The transverse-field Ising model on an 8-site fragment of the square lattice, at Γ = 1

With Pauli matrices on 8 sites, H = C − Γ Σ Xᵢ and C = Σ J ZᵢZⱼ over 9 bonds:
J = −1 on 1–3, 2–3, 2–5, 3–4, 3–6, 4–7, 5–6, 6–7, 6–8
Bound the lowest energy E₀.

Bounds are rounded outwards (lower ones down, upper ones up), and the values g(b) are rounded down before they are summed. Errors come from the printed bounds.

C is least, −9, in 2 configurations, such as all up. So −9 − 8×1 = −17 ≤ E₀ ≤ −9. Give each site half of its bonds' energy, of size at most ½Σ|J|. Xᵢ anticommutes with that, so E₀ ≥ −2×√(1² + 0.5²) − 4×√(1² + 1²) − 2×√(1² + 2²) ≥ −12.366.

No off-diagonal element is positive, so E₀ ≥ min Hψ/ψ over configurations, for any ψ > 0 (Barta). Take ψ = r^(C/2) with r = 0.673. If flipping site i raises C by 2bᵢ, then Hψ/ψ = Σ g(bᵢ) with g(b) = −b/2 − 0.673ᵇ, which is at least −2.206 at b = 4, −1.453 at 2, −1.173 at 1, −1 at 0, −0.986 at −1, −1.208 at −2, −2.875 at −4. The worst configuration at each value of C:
C | configurations | down spins of the worst | Hψ/ψ
−9 | 2 | {} | 2g(4) + 4g(2) + 2g(1) ≥ −12.57
−7 | 4 | {1} | g(4) + 5g(2) + g(1) + g(−1) ≥ −11.63
−5 | 14 | {2} | g(4) + 3g(2) + 2g(1) + g(0) + g(−2) ≥ −11.119
−3 | 42 | {1,2} | g(4) + 2g(2) + g(1) + 2g(0) + g(−1) + g(−2) ≥ −10.479
−1 | 66 | {3} | 3g(2) + g(1) + 2g(0) + g(−1) + g(−4) ≥ −11.393
1 | 66 | {1,6} | 2g(2) + 3g(0) + 2g(−1) + g(−4) ≥ −10.753
3 | 42 | {3,5} | g(2) + g(1) + 2g(0) + g(−1) + 2g(−2) + g(−4) ≥ −10.903
5 | 14 | {1,2,6} | g(2) + g(0) + 2g(−1) + 3g(−2) + g(−4) ≥ −10.924
7 | 4 | {2,4,6} | g(1) + g(−1) + 5g(−2) + g(−4) ≥ −11.074
9 | 2 | {1,2,4,6} | 2g(−1) + 4g(−2) + 2g(−4) ≥ −12.554
So Barta's bound is E₀ ≥ −12.57.

The eigenvector certifies −11.16655 ≤ E₀ ≤ −11.16654. It has mean X ≈ 0.54, and weight ≈ 0.50 on the 2 minima of C. Optimized Barta and Rayleigh bounds, with sizes counted after symmetry, and errors from that upper end relative to the 2.16654 that it gains below −9:
  log ψ ∝ C (1 parameter): −12.567 (65%) and −10.918 (11%)
  a weight per bond (4 parameters): −12.203 (48%) and −10.952 (9.9%)
  + ZᵢZⱼ at distance 2 (8 parameters): −11.475 (14%) and −11.112 (2.5%)
  + all ZᵢZⱼ (11 parameters): −11.394 (10%) and −11.129 (1.7%)
  + any function of each bᵢ (13 parameters): −11.261 (4.4%) and −11.151 (0.72%)
Minimizing ⟨H⟩ subject only to ⟨O†O⟩ ≥ 0 needs no enumeration. It gives −11.414 (11%; 36 moments) with O spanned by 1 and single Paulis, −11.414 (11%; 58 moments) with bond ZZ too and −11.190 (1.1%; 231 moments, 0.1 s) with all bond strings.

The two simple lower bounds at other fields, each retuned:
Γ | anticommutation ≥ | r | Barta ≥ | E₀ ≤
0.25 | −9.28 | 0.45 | −9.45 | −9.13
3 | −25.95 | 0.852 | −25.99 | −24.78
10 | −80.63 | 0.9514 | −80.63 | −80.22